Weighted cluster bounds for the Hubbard model on a two-dimensional net with four-rings and four sites per cell at n = 1/2

Spin-½ electrons move on an infinite two-dimensional lattice with sites A, B, C and D in each cell. Each cell's bonds, with the far end's cell offset in brackets, are of five types:
  α: A–D, C–D
  β: B–D, B–D(1,0)
  γ: B–B(1,1)
  δ: C–A(1,1)
  ζ: D–D(1,1)
Coordination numbers are 2 for A and C, 4 for B, and 6 for D.

  H = −Σ_bonds t T_ij + Σ_sites U d_i,

with T_ij = Σ_σ (c†_iσ c_jσ + h.c.), n_i = n_i↑ + n_i↓ and d_i = n_i↑ n_i↓. Here t = 1 and U = 8. There are n = 1/2 electrons per site, or 2 per cell, and e is the ground-state energy per site. How well do clusters of 2 to 8 sites, and stars, bound e from below?

Bounds are rounded outwards (lower ones down, upper ones up), and levels are rounded down unless marked “about”. Unless stated otherwise, gaps and percentages come from the printed numbers.

Single bonds. Sharing each site's terms equally among its bonds writes H − μ Σ n_i, with μ = −2, as a sum of two-site operators h.
  α, 2 per cell (1 = A, 2 = D): h = −T_12 + 4 d_1 + (4/3) d_2 + n_1 + (1/3) n_2. With N = 0 to 4 electrons the lowest levels are 0, 2/3 − (1/3)√10 ≥ −0.3875, 0, 14/3 − (1/3)√34 ≥ 2.7230 and 8.
  β, 2 per cell (1 = B, 2 = D): h = −T_12 + 2 d_1 + (4/3) d_2 + 0.5 n_1 + (1/3) n_2. The levels are 0, 5/12 − (1/12)√145 ≥ −0.5868, −0.5258, 11/6 and 5.
  γ, 1 per cell (1 = B, 2 = B): h = −T_12 + 2(d_1 + d_2) + 0.5(n_1 + n_2). The levels are 0, −0.5, 2 − √5 ≥ −0.2361, 2.5 and 6.
  δ, 1 per cell (1 = C, 2 = A): h = −T_12 + 4(d_1 + d_2) + (n_1 + n_2). The levels are 0, 0, 4 − 2√2 ≥ 1.1715, 6 and 12.
  ζ, 1 per cell (1 = D, 2 = D): h = −T_12 + (4/3)(d_1 + d_2) + (1/3)(n_1 + n_2). The levels are 0, −2/3, 4/3 − (2/3)√10 ≥ −0.7749, 4/3 and 4.
A cell has ⟨Σ n_i⟩ = 2, so e ≥ [2 × (−0.3875) + 2 × (−0.5868) − 0.5 + 0 − 0.7749 − 2 × 2]/4 ≥ −1.8059.

Stars. Give each site its own terms, with μ = −0.2, and half of each of its bonds. Its neighbours then enter through a single orbital 2, with hopping ½√(Σt²).
  A and C: Σt² = 2 × 1², so h = −√0.5 T_12 + 8 d_1 + 0.2 n_1, with lowest levels 0, 0.1 − 0.1√51 ≥ −0.6142, −0.9546, 4.3 − 0.1√1731 ≥ 0.1394 and 8.4 for N = 0 to 4.
  B: Σt² = 4 × 1², so h = −T_12 + 8 d_1 + 0.2 n_1, with lowest levels 0, 0.1 − 0.1√101 ≥ −0.9050, −1.4161, 4.3 − 0.1√1781 ≥ 0.0798 and 8.4 for N = 0 to 4.
  D: Σt² = 6 × 1², so h = −√1.5 T_12 + 8 d_1 + 0.2 n_1, with lowest levels 0, 0.1 − 0.1√151 ≥ −1.1289, −1.7801, 4.3 − 0.1√1831 ≥ 0.0209 and 8.4 for N = 0 to 4.
So e ≥ [2 × (−0.9546) − 1.4161 − 1.7801 − 0.2 × 2]/4 ≥ −1.3764.

Upper bounds come from trial states. Uncorrelated sites, filled at random so as to minimize just the on-site terms, have energy 0. A Hartree–Fock state (local spins up to 0.23, a net spin of 0.14 per site) gives e ≤ −0.8097. Separate strips holding 6/7 of the bonds, in matrix-product states of bond dimension 120, give e ≤ −0.8721. A gap is the distance from a lower bound to −0.8721, relative to the energy 0.8721 gained over the uncorrelated sites.

Anderson's clusters. Averaging a ground state over the lattice's symmetries keeps its energy and gives equivalent terms equal means. The equivalent sites are A ~ C. So if a cluster operator h has the same total coefficient, for each type of term, as one cell of H − μ Σ n_i, then 4e − 2μ = ⟨h⟩, which is at least the lowest level λ of h over all sectors of particle number and Sᶻ. Each bound has its own best μ, and a cluster's means refer to a mixture of the lowest states of h with the right density. Several clusters (I, II, …) may share h, and then their λ add. In equal sharing, each of them counts once for every symmetric copy that it has per cell. The table gives the lower bound on e when each total is shared equally, and when the shares are optimized. Sites are named by position, so B10 is site B of cell (1,0).
row | sites | shape | bonds | largest sector | equal weights | optimized | gap | seconds
(a) | C00 D00 A11; B00 D00 B11; C00 D00 D11 | path; path; path | 1α 1δ; 1β 1γ; 1α 1ζ | 9 | −1.7635 | −1.6430 | 88% | 0.2
(b) | C00 D00 A11 D11; B00 D00 B11 D11 | 4-ring; 4-ring | 2α 1δ 1ζ; 2β 1γ 1ζ | 36 | −1.4919 | −1.4910 | 71% | 0.1
(c) | C00 D00 A11 D11; B00 B11 D11 B22 | 4-ring; star | 2α 1δ 1ζ; 1β 2γ | 36 | −1.6554 | −1.5380 | 76% | 0.2
(d) | B00 C00 D00 A11 D11; B00 C00 D00 B11 D11 | 4-ring, one dangling site; 4-ring, one dangling site | 2α 1β 1δ 1ζ; 1α 2β 1γ 1ζ | 100 | −1.3797 | −1.3367 | 53% | 0.5
(e) | B00 C00 D00 A11 D11; B00 B11 D11 D21 B22 | 4-ring, one dangling site; star | 2α 1β 1δ 1ζ; 2β 2γ | 100 | −1.4064 | −1.3173 | 51% | 0.4
(f) | B00 C00 D00 A11 B11 D11 | two 4-rings | 2α 2β 1γ 1δ 1ζ | 400 | −1.2487 | −1.2487 | 43% | 0.1
(g) | A00 B00 C00 D00 A11 B11 D11 | two 4-rings, one dangling site | 3α 2β 1γ 1δ 1ζ | 1225 | −1.2279 | −1.2179 | 40% | 1
(h) | B00 C00 D00 A11 B11 D11 B22 | two 4-rings, one dangling site | 2α 2β 2γ 1δ 1ζ | 1225 | −1.2163 | −1.2071 | 38% | 1
(i) | B00 B10 C10 D10 B11 A21 B21 D21 | three 4-rings | 2α 4β 2γ 1δ 1ζ | 4900 | −1.1720 | −1.1720 | 34% | 2

Number the sites as listed, from 1. Row (a) has bonds α 12, δ 13 in I, β 12, γ 13 in II and α 12, ζ 23 in III. Its optimized weights, at μ = −1.91, round to
  h on I = −0.97 T_12 − T_13 + 8.06 d_1 + 2.5 d_3 + 0.82 d_2 + 1.89 n_1 + 0.68 n_3 + 0.18 n_2.
  h on II = −2 T_12 − T_13 + 7.28 d_1 + 0.72 d_3 + 2.78 d_2 + 1.32 n_1 + 0.59 n_3 + 0.57 n_2.
  h on III = −1.03 T_12 − T_23 + 5.44 d_1 + 3.11 d_2 + 1.29 d_3 + 1.25 n_1 + 0.57 n_2 + 0.59 n_3.
With 0, 1, 2, … electrons the lowest levels are about 0.00, −0.459, −0.460, 0.43, 2.43, 6.69, 16.88 on I; 0.00, −1.32, −1.565, −0.55, 1.01, 6.35, 15.74 on II; 0.00, −0.726, −0.727, 0.68, 3.03, 7.63, 14.66 on III. The proved minima give e ≥ [−0.4597 − 1.5650 − 0.7274 − 1.91 × 2]/4 ≥ −1.6431. Keeping more decimals of the minima gives −1.6430.

Row (b) has bonds α 12 34, δ 13, ζ 24 in I and β 12 34, γ 13, ζ 24 in II. Its optimized weights, at μ = −0.15, round to
  h on I = −2(T_12 + T_34)/2 − T_13 − 0.47 T_24 + 16(d_1 + d_3)/2 + 3.59(d_2 + d_4)/2 + 0.3(n_1 + n_3)/2 + 0.39(n_2 + n_4)/2.
  h on II = −2(T_12 + T_34)/2 − T_13 − 0.53 T_24 + 8(d_1 + d_3)/2 + 4.41(d_2 + d_4)/2 + 0.15(n_1 + n_3)/2 − 0.24(n_2 + n_4)/2.
The levels are about 0.00, −1.60, −2.561, −2.09, −1.32, 0.99, 3.86, 11.67, 20.97 on I; 0.00, −1.80, −3.102, −2.87, −2.34, −0.17, 2.28, 6.80, 12.23 on II. The proved minima give e ≥ [−2.5615 − 3.1023 − 0.15 × 2]/4 ≥ −1.4910.

Row (e) has bonds α 23 45, β 13, δ 24, ζ 35 in I and β 23 24, γ 12 25 in II. Its optimized weights, at μ = −0.27, round to
  h on I = −1.46 T_23 − 0.54 T_45 − 1.04 T_13 − T_24 − T_35 + 10.01 d_2 + 5.99 d_4 + 1.47 d_1 + 5.52 d_3 + 1.64 d_5 + 0.38 n_2 + 0.16 n_4 + 0.19 n_1 + 0.48 n_3 − 0.11 n_5.
  h on II = −0.96(T_23 + T_24)/2 − (T_12 + T_25)/2 + 1.68(d_1 + d_5)/2 + 4.85 d_2 + 0.84(d_3 + d_4)/2 − 0.14(n_1 + n_5)/2 + 0.22 n_2 − 0.1(n_3 + n_4)/2.
The levels are about 0.00, −1.98, −3.280, −3.274, −2.75, −1.81, −0.19, 2.65, 8.43, 15.79, 26.83 on I; 0.00, −0.91, −1.453, −1.450, −1.451, −1.33, −0.99, −0.46, 0.25, 2.06, 7.33 on II. The proved minima give e ≥ [−3.2803 − 1.4526 − 0.27 × 2]/4 ≥ −1.3183. A separate certificate, not shown, has less rounded coefficients, and its own minima over all particle numbers give −1.3173.

Row (h) has bonds α 23 46, β 13 56, γ 15 57, δ 24, ζ 36. In its certificate, at μ = −0.46, h is the sum over rows of the coefficient times the average of the operators.
operators | equal share | mean at equal shares (uncertified) | optimized coefficient, rounded
T_ij on α bonds, total −2:
  T_23 | 1/2 | 0.72 | −0.93
  T_46 | 1/2 | 0.66 | −1.07
T_ij on β bonds, total −2:
  T_13 | 1/2 | 0.68 | −0.88
  T_56 | 1/2 | 0.65 | −1.12
T_ij on γ bonds, total −1:
  T_15 | 1/2 | 0.85 | −0.51
  T_57 | 1/2 | 0.88 | −0.49
d_i on A and C, total 16:
  d_2 | 1/2 | 0.01 | 7.91
  d_4 | 1/2 | 0.01 | 8.09
d_i on B, total 8:
  d_1 | 1/3 | 0.01 | 2.57
  d_5 | 1/3 | 0.04 | 4.59
  d_7 | 1/3 | 0.01 | 0.84
d_i on D, total 8:
  d_3 | 1/2 | 0.03 | 3.78
  d_6 | 1/2 | 0.03 | 4.22
n_i on A and C, total 0.92:
  n_2 | 1/2 | 0.46 | 0.43
  n_4 | 1/2 | 0.46 | 0.49
n_i on B, total 0.46:
  n_1 | 1/3 | 0.47 | 0.04
  n_5 | 1/3 | 0.61 | 0.25
  n_7 | 1/3 | 0.53 | 0.17
n_i on D, total 0.46:
  n_3 | 1/2 | 0.56 | 0.2
  n_6 | 1/2 | 0.53 | 0.26
The terms that leave no choice add −T_24 − T_36.
The levels are about 0.00, −2.05, −3.62, −3.906, −3.910, −3.70, −2.87, −1.75, −0.26, 2.63, 6.53, 11.68, 17.67, 25.97, 35.68. The proved minimum gives e ≥ [−3.9096 − 0.46 × 2]/4 = −1.2074. A separate certificate with less rounded coefficients gives −1.2071. Equal weights let ⟨n_5⟩ exceed ⟨n_1⟩ by 0.14, and the optimum brings both to about 0.54.

Reweighting (h) gains 0.0092, or 2.7% of its gap at equal weights. By the unrounded bounds of separate runs, reweighting only d_i gives 71% of that gain, only n_i gives 23% and only T_ij gives 7%. Reweighting all but d_i gives 32%, all but n_i gives 88% and all but T_ij gives 83%.

The gap 0.3350 of (h) splits among the terms of H by the difference of their uncertified means:
term | coefficient per site | mean in the bound | in the best trial state | part of the gap
T_ij on α bonds | −0.5 | 0.7066 | 0.6366 | 0.035
T_ij on β bonds | −0.5 | 0.6469 | 0.2668 | 0.190
T_ij on γ bonds | −0.25 | 0.8184 | 0.6782 | 0.035
T_ij on δ bonds | −0.25 | 0.7994 | 0.8142 | −0.004
T_ij on ζ bonds | −0.25 | 0.9637 | 0.5175 | 0.112
d_i on A and C | 4 | 0.0062 | 0.0057 | −0.002
d_i on B | 2 | 0.0157 | 0.0102 | −0.011
d_i on D | 2 | 0.0295 | 0.0194 | −0.020

Result: −1.1720 ≤ e ≤ −0.8721, a gap of 34%. The lower bound comes from row (i), by a separate certificate that is not shown. The best mean-field energy found, −0.8097, is too high by 0.0624 to 0.3623.